How much do the electrons of the curium atom repel?

The curium atom has 96 electrons and a fixed nucleus, with H = Σᵢ(−½∇ᵢ² − 96/rᵢ) + W (continuum, nonrelativistic, atomic units), where W sums 1/rᵢⱼ over 4560 pairs. Bound ⟨W⟩ and ⟨Σ1/rᵢ⟩ in an exact ground state, of energy E.

Bounds are rounded outwards (lower ones down, upper ones up). The gap and percentages come from the printed numbers.

The Hartree–Fock determinant [Rn] 5f⁹ 7s ⁷H° gives E ≤ −28392. So for any number t, a lower bound L on H + tW gives, in the ground state, t⟨W⟩ ≥ L − E ≥ L + 28392. Smearing the 96 electrons to Gaussians of width s lowers their repulsion, and their difference from a screening charge (charges q shaped like exp(−r²/a²)) has a positive Coulomb energy. Dropping that square gives Onsager's inequality W ≥ Σᵢu(rᵢ) − D, with u(r) = maxₛ[Σq erf(r/√(a² + s²))/r − 1/(√(2π)s)] and D = ΣΣqq′/√(π(a² + a′²)). That leaves independent electrons, whose lowest levels we add up. At t = 0, (q, a) = (3.8, 0.022), (16, 0.083), (38.9, 0.26), (35.2, 0.86) gives D ≤ 11031.12 (the unrounded sum of self-energies near 262, 1230, 2322, 575 and cross terms near 799, 639, 175, 2573, 736, 1720). At a few radii, with one term for each Gaussian and the smeared electron's self-energy last, adding the terms as rounded:

r | best s | u(r) | screened charge 96 − ru
0.01 | 0.011 | 165 + 215 + 169 + 46 − 36 = 559 | 90.4
0.03 | 0.016 | 112 + 205 + 168 + 46 − 25 = 506 | 80.8
0.1 | 0.035 | 38.0 + 141.4 + 159.6 + 45.9 − 11.4 = 373.5 | 58.7
0.3 | 0.082 | 12.7 + 53.3 + 114.2 + 44.2 − 4.9 = 219.5 | 30.2
1 | 0.29 | 3.80 + 16.00 + 38.89 + 31.00 − 1.38 = 88.31 | 7.7
3 | 1.2 | 1.27 + 5.33 + 12.96 + 11.69 − 0.33 = 30.92 | 3.2
10 | 4.2 | 0.380 + 1.599 + 3.887 + 3.517 − 0.095 = 9.288 | 3.1

Lower bounds on the filled levels of −½∇² − 96/r + u are 1s² −4064.84, 2s² −716.38, 2p⁶ −696.09, 3s² −184.90, 3p⁶ −174.40, 3d¹⁰ −154.27, 4s² −48.10, 4p⁶ −43.09, 4d¹⁰ −33.61, 4f¹⁴ −20.41, 5s² −10.67, 5p⁶ −8.62, 5d¹⁰ −4.98, 6s² −1.72, 6p⁶ −1.23, 5f¹⁰ −0.75, so E ≥ −17815.64 − 11031.12 ≥ −28847. That gap, 455 or 1.6% of the upper bound's size, gets divided by t, so t can't be small, while a large t distorts the atom.

The ground state's kinetic energy is |E| (virial theorem), so rescaling it gives the sharper 2|E| − t⟨W⟩ ≤ 2√(|E||L|). As |E| − √(|E||L|) grows with |E| here, 28392 may stand for |E|. The table shows both versions.

t | L | ⟨W⟩, plain | ⟨W⟩, rescaled
−1 | −43500 | ≤ 15108 | ≤ 13503
−0.7 | −38304 | ≤ 14160 | ≤ 13102
−0.5 | −35200 | ≤ 13616 | ≤ 12886
−0.3 | −32399 | ≤ 13357 | ≤ 12916
−0.2 | −31129 | ≤ 13685 | ≤ 13371
−0.15 | −30525 | ≤ 14220 | ≤ 13963
−0.07 | −29603 | ≤ 17300 | ≤ 17120
0.07 | −28150 | ≥ 3457 | ≥ 3464
0.15 | −27421 | ≥ 6473 | ≥ 6529
0.2 | −26994 | ≥ 6990 | ≥ 7078
0.3 | −26207 | ≥ 7283 | ≥ 7429
0.5 | −24865 | ≥ 7054 | ≥ 7287
0.7 | −23779 | ≥ 6590 | ≥ 6881

At t = −0.5, with u and D multiplied by 0.5, (q, a) = (2.3, 0.017), (9.7, 0.055), (29.9, 0.15), (53.8, 0.38) gives 0.5D ≤ 7783.28 (the unrounded sum of self-energies near 62.1, 341, 1189, 1519 and cross terms near 219, 257, 184, 1024, 767, 2222) and, per electron, the lower bounds 1s² −4286.86, 2s² −889.29, 2p⁶ −877.91, 3s² −310.95, 3p⁶ −304.44, 3d¹⁰ −291.97, 4s² −138.82, 4p⁶ −135.15, 4d¹⁰ −128.12, 4f¹⁴ −118.22, 5s² −74.96, 5p⁶ −72.94, 5d¹⁰ −69.12, 5f¹⁴ −63.86, 5g⁴ −57.62, so H + tW ≥ −27416.10 − 7783.28 ≥ −35200. Hence ⟨W⟩ ≤ 2(28392 − √(28392 × 35200))/(−0.5) ≤ 12886.

At t = 0.3, with u and D multiplied by 1.3, (q, a) = (4.3, 0.024), (16.8, 0.092), (36.7, 0.31), (17.1, 1.1) gives 1.3D ≤ 10323.10 (the unrounded sum of self-energies near 400, 1591, 2253, 138 and cross terms near 1115, 745, 98.0, 2797, 382, 806) and, per electron, the lower bounds 1s² −3984.01, 2s² −661.12, 2p⁶ −636.17, 3s² −152.61, 3p⁶ −140.49, 3d¹⁰ −117.39, 4s² −30.97, 4p⁶ −25.80, 4d¹⁰ −16.23, 5s² −4.20, 4f¹⁴ −3.57, 5p⁶ −2.58, 5d¹⁰ −0.09, 18 at the edge of the continuum −0.01, so H + tW ≥ −15883.32 − 10323.10 ≥ −26207. Hence ⟨W⟩ ≥ 2(28392 − √(28392 × 26207))/0.3 ≥ 7429.

So 7429 ≤ ⟨W⟩ ≤ 12886, around the determinant's 10624. The width is 51% of that value and 12 times the energy gap, and rescaling removed 10% of the plain interval. The virial theorem also gives 96⟨Σ1/rᵢ⟩ = ⟨W⟩ + 2|E|, so ⟨Σ1/rᵢ⟩ is between (7429 + 56784)/96 ≥ 668 and (12886 + 57694)/96 ≤ 736. The determinant has 2 × 95.4 + 2 × 22.7 + 6 × 22.7 + 2 × 9.0 + 6 × 8.9 + 10 × 8.9 + 2 × 4.1 + 6 × 4.0 + 10 × 3.9 + 14 × 3.7 + 2 × 1.9 + 6 × 1.8 + 10 × 1.6 + 9 × 1.1 + 2 × 0.8 + 6 × 0.7 + 1 × 0.2 ≈ 702, subshell by subshell. The ratio of repulsion to nuclear attraction, ⟨W⟩/(⟨W⟩ + 2|E|), lies between 0.114 and 0.185, where Thomas–Fermi theory has 1/7.